Electrons at fillings 1/5, 2/5 and 4/5 of bilayer graphene's N = 2 Landau level, above a metal gate

Spin-polarized electrons on the infinite plane are confined to bilayer graphene's N = 2 Landau level, with ν particles per flux quantum. Lengths are in magnetic lengths ℓ, and energies in e²/ℓ. A metal plane at distance 1 gives each charge an opposite image. The pair potential is v(r) = 1/r − 1/√(r² + 4), with transform v̂(k) = 2π(1 − exp(−2k))/k. The level's form factor is F = 1 − (1/2)x + (1/16)x², with x = k². We bound ε, the least interaction energy per particle less the uniform mean field, in this projected model.

Bounds are rounded outwards: lower ones and their terms down, and upper ones (the trial states' energies) up. Gaps and percentages come from the printed numbers.

The guiding centres Rⱼ have a structure factor s = ⟨|Σⱼ exp(ik·Rⱼ)|²⟩/N ≥ 0, averaged over angles and without the mean density's peak. Write x = k² and [f] = ∫s f exp(−x/2) dx. A particle has on average aₘ = 2ν − 2(−1)ᵐ + [Lₘ] ≥ 0 partners of relative angular momentum m, with Laguerre's Lₘ(x). The statistics make aₘ = 0 for even m. Pairs of holes can't be negative in number either, so aₘ ≥ 8 − 4/ν for odd m. With U = (1 − (1/2)x + (1/16)x²)² v̂/(4π), ε = ε₀ + [U]/2, where ε₀ = −½∫U exp(−x/2) dx = −0.201426, rounded down. Since s ≥ 0, any W ≤ U has [W] ≤ [U]. A certificate is a W whose moment the constraints bound from below. Interval arithmetic proves each inequality for all x > 0.

Those are the pair constraints. For three-fermion operators O, ⟨O†O + OO†⟩ ≥ 0 gives matrix conditions on the same unknowns. T2 is for a pair with odd m and a hole with angular momentum j about it, up to some m + j. Its diagonal is aₘ/4 + [ψ] ≥ 1, where ψ = 2(i!/(i + l)!) xˡ Lᵢ⁽ˡ⁾(x)² exp(−x/2), i = min(m, j) and l = |m − j|. T1 is for three particles, up to some total angular momentum, and starts with 3a₁ + a₃ ≥ 16 − 16/(3ν).

ν = 1/5.
W = 0.183L₀ + 0.105L₁ + 0.064L₂ + 0.018L₃ + 0.02L₄ + 0.004L₅ = 0.394 − 0.387x + 0.278x²/2 − 0.138x³/6 + 0.04x⁴/24 − 0.004x⁵/120 ≤ U

x | 0.5 | 1 | 1.5 | 2 | 4 | 5.7 | 10 | 13.8
U | 0.3137 | 0.1368 | 0.0569 | 0.0208 | 0 | 0.0068 | 0.7990 | 4.847
W | 0.2325 | 0.1246 | 0.0568 | 0.0176 | −0.0095 | 0.0035 | 0.7573 | 4.842

So [W] = 0.28 − 0.788ν + 0.105a₁ + 0.018a₃ + 0.004a₅, and ε ≥ −0.20143 + 0.06120 = −0.14023.

ν = 2/5.
W = 0.0794L₀ + 0.0409L₁ + 0.0285L₂ + 0.0119L₄ + 0.001L₅ = 0.1617 − 0.1505x + 0.1099x²/2 − 0.0576x³/6 + 0.0169x⁴/24 − 0.001x⁵/120 ≤ U

x | 0.5 | 1 | 2 | 2.7 | 4 | 6.7 | 10 | 15
U | 0.3137 | 0.1368 | 0.0208 | 0.0033 | 0 | 0.0399 | 0.7990 | 7.380
W | 0.0990 | 0.0572 | 0.0147 | 0.0032 | −0.0038 | 0.0392 | 0.7600 | 7.188

So [W] = 0.1558 − 0.3234ν + 0.0409a₁ + 0.001a₅, and ε ≥ −0.20143 + 0.01322 = −0.18821.

ν = 4/5. Use the first certificate again.

So [W] = 0.0306 + 0.105(a₁ − 3) + 0.018(a₃ − 3) + 0.004(a₅ − 3), and ε ≥ −0.201426 + 0.015300 = −0.186126.

Upper bounds come from Hartree–Fock states. Uniform occupation gives νε₀, and each density wave adds its direct energy less its exchange. Three crystals that converged poorly are left out.

State | ν = 1/5 | ν = 2/5 | ν = 4/5
uniform occupation | −0.0402 | −0.0805 | −0.16114
stripes | −0.1049 (period 4.9) | −0.1437 (period 4.2) | −0.17730 (period 4.9)
triangular Wigner crystal | −0.1265 | −0.1554 | −0.18270 (of holes)
triangular crystal of 2-particle bubbles | −0.0640 | −0.1398 | −0.16707 (of holes)
triangular crystal of 3-particle bubbles | – | −0.1172 | –

Optimized lower bounds follow, first from the pair constraints up to a given m, and last with one group of them left out.

Constraints | ν = 1/5 | ν = 2/5 | ν = 4/5 | Time
s ≥ 0 alone | −0.2015 | −0.2015 | −0.20143 | –
m ≤ 1 | −0.1967 | −0.2014 | −0.20023 | 0.03 s
m ≤ 3 | −0.1663 | −0.1971 | −0.19263 | 0.07 s
m ≤ 5 | −0.1397 | −0.1881 | −0.18598 | 0.05 s
m ≤ 7 | −0.1378 | −0.1873 | −0.18552 | 0.06 s
m ≤ 11 | −0.1378 | −0.1872 | −0.18551 | 0.1 s
m ≤ 15 | −0.1376 | −0.1871 | −0.18546 | 0.1 s
m ≤ 19 | −0.1374 | −0.1870 | −0.18542 | 0.2 s
pairs and T1 to 15 | −0.1374 | −0.1865 | −0.18542 | 0.3 s
pairs and T2 to 4 | −0.1374 | −0.1870 | −0.18542 | 0.2 s
pairs and T2 to 10 | −0.1370 | −0.1809 | −0.18531 | 0.5 s
pairs and T1 to 15 and T2 to 16 | −0.1356 | −0.1794 | −0.18497 | 1.3 s
m ≤ 19 without the statistics' zeros | −0.1376 | −0.1876 | −0.18546 | –
m ≤ 19 without aₘ ≥ 0 | −0.1978 | −0.1987 | −0.18542 | –
m ≤ 19 without hole pairs | – | – | −0.20051 | –

With gaps relative to the best trial state's gain over uniform occupation:
At ν = 1/5, −0.1356 ≤ ε ≤ −0.1265 (11%); T1 and T2 close 17% of the gap that pairs leave.
At ν = 2/5, −0.1794 ≤ ε ≤ −0.1554 (32%); T1 and T2 close 24% of the gap that pairs leave.
At ν = 4/5, −0.18497 ≤ ε ≤ −0.18270 (11%); T1 and T2 close 17% of the gap that pairs leave.

The first amplitudes at the relaxations' optima are uncertified, and 0 means under 0.0005.

m | 1 | 3 | 5 | 7
pseudopotential Vₘ | 0.182 | 0.0676 | 0.0347 | 0.0183
ν = 1/5: aₘ with pair constraints | 0 | 0 | 0 | 0.83
with T1 and T2 | 0 | 0 | 0.20 | 1.56
in the best trial state | 0.01 | 0.17 | 0.71 | 1.38
ν = 2/5: aₘ with pair constraints | 0 | 2.82 | 0.92 | 4.27
with T1 and T2 | 0.05 | 3.03 | 1.66 | 0.72
in the best trial state | 0.58 | 2.01 | 2.11 | 1.28
ν = 4/5: aₘ with pair constraints | 3.00 | 3.00 | 3.00 | 3.21
with T1 and T2 | 3.00 | 3.00 | 3.05 | 3.39
in the best trial state | 3.00 | 3.04 | 3.18 | 3.35